The ground-state spin of Cu₁₁ as a polyhedron of 12 triangles and 3 quadrilaterals

All 11 sites are Cu²⁺ (s = 1/2). H = Σ J Sᵢ·Sⱼ over 24 bonds (model values, cm⁻¹):
J = 100 on the path 3–4–…–11, 1–2, 1–3, 1–7, 2–4, 2–6, 3–8, 4–11, 5–10, 6–9, 8–11
J = 10 on 2–3, 2–7, 3–7, 5–9, 5–11, 9–11
Without diagonalizing, which total spin from 1/2 to 11/2 has the least energy E(S)? M is the total Sᶻ.

Bounds are rounded outwards (lower ones down, upper ones up). Differences and the percentage come from the printed bounds.

Lieb–Mattis fails on the loop 1–2–3–1, with its 3 antiferromagnetic bonds. A best collinear state turns 2, 3, 5, 7, 9, 11 down and frustrates 2–3, 2–7, 3–7, 5–9, 5–11, 9–11, for an energy −465 + 2×15 = −435 and |M| = 1/2.

S(A) sums the spins on the sites A, and a ⊗ b → c gives the sizes of two spins and of their sum. In a coupled state Sᵢ acts as gᵢS(A) (projection theorem), with g = 1 at first. Joining A to B adds the energy K times the product S(A)·S(B), where K = Σ J gᵢgⱼ over the bonds between them:
  Align S(2,3,7) to 3/2: g = 1/3, inner bonds 3×10×0.25 = 7.5.
  Align S(4,6,8) to 3/2: g = 1/3.
  Align S(5,9,11) to 3/2: g = 1/3, inner bonds 3×10×0.25 = 7.5.
  S(5,9,11) with S₁₀, 3/2 ⊗ 1/2 → 1: product (2 − 3.75 − 0.75)/2 = −1.25, K = 3×100×(1/3) = 100, energy −125; g scales by (3.75 − 1.25)/2 = 5/4 and −1/4.
  S₁ with S(2,3,7), 1/2 ⊗ 3/2 → 1: product (2 − 0.75 − 3.75)/2 = −1.25, K = 3×100×(1/3) = 100, energy −125; g scales by (0.75 − 1.25)/2 = −1/4 and 5/4.
  S(1,2,3,7) with S(5,9,10,11), 1 ⊗ 1 → 2: product (6 − 2 − 2)/2 = 1, K = 0, energy 0; g scales by 1/2 and 1/2.
  S(1,2,3,5,7,9,10,11) with S(4,6,8), 2 ⊗ 3/2 → 1/2: product (0.75 − 6 − 3.75)/2 = −4.5, K = 12×100×(5/24)×(1/3) = 250/3, energy −375.
So min E ≤ 2×7.5 − 2×125 − 375 = −610, with S = 1/2. A matrix-product state certifies E(1/2) ≤ −653.22. Any sector with a lower bound above that is out.

Split H − 200M into solvable pieces and their symmetry images, whose minima add up to a lower bound. M′ is a piece's own M:
  (100/9) S₁·S₂ − (100/9)M′ is least at 1/2 ⊗ 1/2 → 0: (100/9)×(−3/4) − (100/9)×0 = −25/3; likewise S₁·S₃, S₁·S₇, S₅·S₁₀, S₉·S₁₀ and S₁₀·S₁₁
  (110/9) S₁·S(2,3) − (55/3)M′ is least at 1/2 ⊗ 1 → 1/2: (110/9)×(−1) − (55/3)×(1/2) = −385/18; likewise S₁·S(2,7), S₁·S(3,7), S₁₀·S(5,9), S₁₀·S(5,11) and S₁₀·S(9,11)
  5 S(1,2,3)² − 15M′ is least at spin 1/2: 5×(3/4) − 15×(1/2) = −15/4; likewise S(1,2,7)², S(1,3,7)², S(5,9,10)², S(5,10,11)² and S(9,10,11)²
  (200/9) S(1,4)·S(2,3) − (200/9)M′ is least at 1 ⊗ 1 → 0: (200/9)×(−2) − (200/9)×0 = −400/9 [6 images]
  (700/9) S(2,5)·S(4,6) − (700/9)M′ is least at 1 ⊗ 1 → 0: (700/9)×(−2) − (700/9)×0 = −1400/9; likewise S(3,11)·S(4,8) and S(6,8)·S(7,9)
Bonds in several pieces get their full J: 2×200/9 + 2×110/9 + 100/9 + 2×10 = 100 on 1–2; 700/9 + 200/9 = 100 on 2–4 (and bonds equivalent by symmetry). The pieces' fields total 3×200/9 + 3×55/3 + 3×15 + 3×100/9 = 200 on 1, 10; 700/9 + 2×200/9 + 2×55/3 + 2×15 + 100/9 = 200 on 2, 3, 5, 7, 9, 11; 2×700/9 + 2×200/9 = 200 on 4, 6, 8. Subtract the squares' s(s+1) terms, 135/2. The sum is −6×25/3 − 6×385/18 − 6×15/4 − 6×400/9 − 3×1400/9 − 135/2 = −3005/3, so at M = S, E(S) ≥ −3005/3 + 200S. That reaches −653.22 at S ≈ 1.74, and excludes S ≥ 5/2.

A moment bound minimizes ⟨H⟩ requiring only ⟨O†O⟩ ≥ 0 for spin polynomials O of a given degree (at degree 3, scalars and vectors on connected sites), and that S² acts as S(S+1) in the moments used. Optimality adds two facts about a sector's lowest state: ⟨[H, Sᵢ·Sⱼ×Sₖ]⟩ = 0, and ⟨[O, [H, O]]⟩ ≥ 0 for O = Σ c Sᵢ·Sⱼ. Certified bounds on E(S) (costs are for S = 1/2):
S | multiplets | degree 1 (10 moments, <0.1 s) ≥ | degree 2 (116, 0.2 s) ≥ | + optimality (116, 0.4 s) ≥ | + degree 3 (616, 1 s) ≥ | trial ≤
1/2 | 132 | −1305.01 | −658.64 | −655.28 | −653.45 | −653.22
3/2 | 165 | −1217.06 | −564.92 | −559.23 | −554.20 | −551.90
The spins not listed are already excluded.

Degree 1 removes none; degree 2 removes S = 3/2. E(1/2) is enclosed to 0.23 cm⁻¹ (0.035% of 653.22). So the ground state has S = 1/2, as the collinear state suggests. The lowest level of another spin lies between −554.2 + 653.22 = 99.02 and −551.9 + 653.45 = 101.55 cm⁻¹ higher.

Uncertified, symmetrized ⟨Sᵢ·Sⱼ⟩ at S = 1/2 in the last relaxation (trial state in brackets), for one bond of each symmetry class: −0.40 (−0.40) on 1–2, 0.23 (0.23) on 2–3, −0.36 (−0.36) on 2–4.